Euler–Rayleigh sums for a confined well on the half-line

A particle on the half-line is kept in 0 < x < 1, with ψ(0) = 0 and ∂ψ/∂n = −ψ at x = 1. It has H = p² − λv, with ħ = 1 and v = (1 − x)²/x. Enclose the coupling λ₁ above which it has a negative level. Also bound the next such coupling λ₂ with the same symmetry.

Bounds are rounded outwards (lower ones down, upper ones up). Gaps and percentages come from the rounded numbers as printed.

Writing ψ = xf(x) makes f a radial function in 3 dimensions, with ∇²f = f″ + 2f′/x and weight x². The wall sets f′(1) = −2f(1). The regular solution of −∇²f = λvf is Σ(−λ)ᵏfₖ, with f₀ = 1, and each xⁿ in vfₖ puts xⁿ⁺²/((n + 2)(n + 3)) into fₖ₊₁. With cₖ = fₖ(1) + fₖ′(1)/2, Σ(−λ)ᵏcₖ is entire of order ½ and equals Π(1 − λ/λⱼ). Newton's identities give sₖ = Σλⱼ⁻ᵏ, and sₖ^(−1/k) < λ₁ < sₖ₋₁/sₖ.

Order 1:
  f₁ = x/2 − x²/3 + x³/12
  c₁ = 3/4 − 2/3 + 5/24 = 7/24
  s₁ = c₁ = 7/24
so λ₁ ≥ 3.42.

Order 2:
  f₂ = x²/12 − x³/9 + x⁴/16 − x⁵/60 + x⁶/504
  c₂ = 1/6 − 5/18 + 3/16 − 7/120 + 1/126 = 131/5040
  s₂ = c₁s₁ − 2c₂ = 49/576 − 131/2520 = 667/20160
so λ₁ ≥ 5.49 and λ₁ ≤ 8.82.

Order 3:
  f₃ = x³/144 − x⁴/72 + 53x⁵/4320 − 13x⁶/2160 + 493x⁷/282240 − 13x⁸/45360 + x⁹/45360
  c₃ = 5/288 − 1/24 + 371/8640 − 13/540 + 493/62720 − 13/9072 + 11/90720 = 5633/5080320
  s₃ = c₁s₂ − c₂s₁ + 3c₃ = 667/69120 − 131/17280 + 5633/1693440 = 6091/1128960
so λ₁ ≥ 5.701 and λ₁ ≤ 6.133.

So 5.701 ≤ λ₁ ≤ 6.133, a gap of 7.5% of λ₁ itself. Numerically (uncertified) λ₁ ≈ 5.7386. On the same scale the lower bounds 3.420, 5.490 and 5.701 miss it by 40%, 4.3% and 0.66%, and the upper bounds 8.820 and 6.133 by 54% and 6.9%.

Removing the first term from s₂, which works best, gives λ₂ ≥ (667/20160 − 1/6.133²)^(−1/2) ≥ 12.4, against about 22.0 (uncertified).